The spatial extent of the methyl anion from energy bounds alone

The methyl anion, CH₃⁻, has three equal bonds from C, spaced evenly about the z axis at the polar angle ∠HCz, one of them in the yz plane. It has C–H = 1.14 Å and ∠HCz = 62°. Ĥ is the Coulomb Hamiltonian of 8 electrons (2 more are frozen) in 7 orbitals: 2a₁² 1e⁴ 3a₁² of Hartree–Fock (RHF) in aug-cc-pVDZ, and the 3 virtual combinations closest to the STO-3G space. Its rounded integrals define a finite-basis problem, not the continuum one. Energies are in mEh, with totals counted from E(RHF) = −39.508 Eh. The Fock levels are 2a₁ −615 (54% on C), 1e −234 (54% on H), 3a₁ −46 (94% on C), 2e 873 (54% on C) and 4a₁ 942 (52% on C). Percentages are uncertified weights of orbitals on sets of like atoms and, below, of vectors in excitations i → a of the RHF determinant (only the largest are listed).

ψ is the lowest of 260 ¹A′ states (in Cs), and A is the spatial extent, Σr² over the 8 active electrons, about the centre of nuclear charge (in a₀²). Operators are projected on these states. Enclose ⟨A⟩ in ψ from the concavity of the lowest energy of Ĥ + λA, using a sharp floor under the second level and these trial states, found anew at each λ in fixed orbitals: configuration interaction truncated by excitation rank. Bounds are rounded outwards. Widths are taken from the printed bounds; other table entries, intermediate steps and diagnostics use unrounded values.

As exceptions, the worked example's bounds on ⟨A⟩, its δ, each λ* and ratios quoted in the text come from the printed numbers. The Ritz bound U is rounded up, and Temple's L down.

Shell by shell, RHF gives 2×3.689 (2a₁) + 4×5.478 (1e) + 2×7.979 (3a₁) ≈ 45.25. A's spectrum lies between A₋ = 26.1 and A₊ = 59. With ψ as a trial state, the lowest ¹A′ level of Ĥ + λ(A − 45.2) obeys E₀(λ) ≤ E₀(0) + λ(⟨A⟩ − 45.2). So ⟨A⟩ is enclosed by a Ritz bound U ≥ E₀(0) and Temple's L = E − σ²/(β − E) ≤ E₀(±λ), where E and σ are a trial state's mean energy and spread. β is the second level (at λ = 0, 93% 3a₁ → 2e) rounded down, and is proved by an untimed Cholesky factorization after lifting the lowest state. λ is in mEh per a₀².

CISDT (134 functions) has U = −54.63. At λ = 20, L = −65.781 − 63.182²/(420 + 65.781) ≈ −74.00, so ⟨A⟩ ≥ 45.2 + (−74.00 + 54.63)/20 ≈ 44.2. At λ = −20, L = −63.972 − 53.242²/(563 + 63.972) ≈ −68.50, so ⟨A⟩ ≤ 45.2 + (−54.63 + 68.50)/20 ≈ 45.9.
λ | E | σ | β | L | ⟨A⟩
−100 | −296.19 | 45.9 | 546 | −298.70 | ≤ 47.7
−50 | −115.30 | 34.7 | 615 | −116.96 | ≤ 46.5
−20 | −63.97 | 53.2 | 563 | −68.50 | ≤ 45.9
−10 | −56.77 | 58.7 | 535 | −62.59 | ≤ 46.0
−5 | −55.07 | 60.8 | 519 | −61.51 | ≤ 46.6
0 | −54.63 | 62.4 | 501 | −61.65 | –
5 | −55.49 | 63.5 | 483 | −62.97 | ≥ 43.5
10 | −57.62 | 64.0 | 463 | −65.48 | ≥ 44.1
20 | −65.78 | 63.2 | 420 | −74.00 | ≥ 44.2
50 | −121.55 | 48.6 | 262 | −127.71 | ≥ 43.7
100 | −320.67 | 47.3 | −95 | −330.59 | ≥ 42.4

Summed over excited states, the uncertified curvature −E₀″(0) is χ = 2×3.18²/879 (85% 1e → 2e) + 2×1.09²/1154 (40% 3a₁² → 2e²) + 2×3.59²/1186 (60% 2a₁ → 4a₁) + 2×1.07²/1212 (27% 1e² → 2e²) + … ≈ 0.0505. If the uncertainty δ = U − L(0) = 7.02 and χ stayed constant, ±λ would give a width of 2δ/λ + χλ, which is least, 1.7, at λ* = √(14.04/0.0505) ≈ 17. Of the actual 1.7, rounding aside, about 61% comes from curvature, 32% from the errors of L and the rest from the error of U.

For each trial space, trying round λ in a range set by λ*, the excitation gap and A's spread, and with the width in units of 0.102, the distance from RHF's 45.250 to the uncertified true 45.148:
trial | dimension | ms each | δ | λ* | best λ tried | lower | upper | width
RHF | 1 | <0.1 | 190 | 87 | 20, −50 | 32 | 52 | 200
CISD | 51 | 0.6 | 8.1 | 18 | ±20 | 44.0 | 46.3 | 23
CISDT | 134 | 1 | 7.0 | 17 | ±20 | 44.2 | 45.9 | 17
CISDTQ | 222 | 4 | 0.12 | 2.2 | ±2 | 45.04 | 45.27 | 2.3
CISDTQ5 | 253 | 5 | 0.052 | 1.4 | ±2 | 45.06 | 45.23 | 1.7

From CISDT to CISDTQ5, δ shrinks 130-fold and the width 10-fold. The RHF value, 45.2499, is first excluded by CISDTQ5, and that proves that correlation in this space lowers ⟨A⟩ by 0.01 to 0.19 a₀². Of the uncertified shift, −0.102, changes of occupation (chiefly 2a₁ −0.013, 1e −0.047, 3a₁ −0.007, 2e +0.048 and 4a₁ +0.020) supply −0.060. The other −0.042 is off-diagonal, A_pq times the density matrix, with its largest terms from 1e–2e (4×2.32×(−0.00392) ≈ −0.036), 2a₁–4a₁ (2×2.48×(−0.00245) ≈ −0.012) and 3a₁–4a₁ (2×1.13×0.00295 ≈ 0.0067).

Varying ∠HCz, with new orbitals but λ kept near its best value above, CISDTQ5 gives:
∠HCz | RHF value | β − U | δ | λ | lower | upper
55° | 44.01 | 563 | 0.055 | ±2 | 43.82 | 43.97
62° | 45.25 | 557 | 0.052 | ±2 | 45.06 | 45.23
75° | 47.76 | 523 | 0.052 | ±1 | 47.63 | 47.80
85° | 49.1 | 471 | 0.057 | ±1 | 48.99 | 49.18

So ⟨A⟩ rises at each step from 55° to 85°.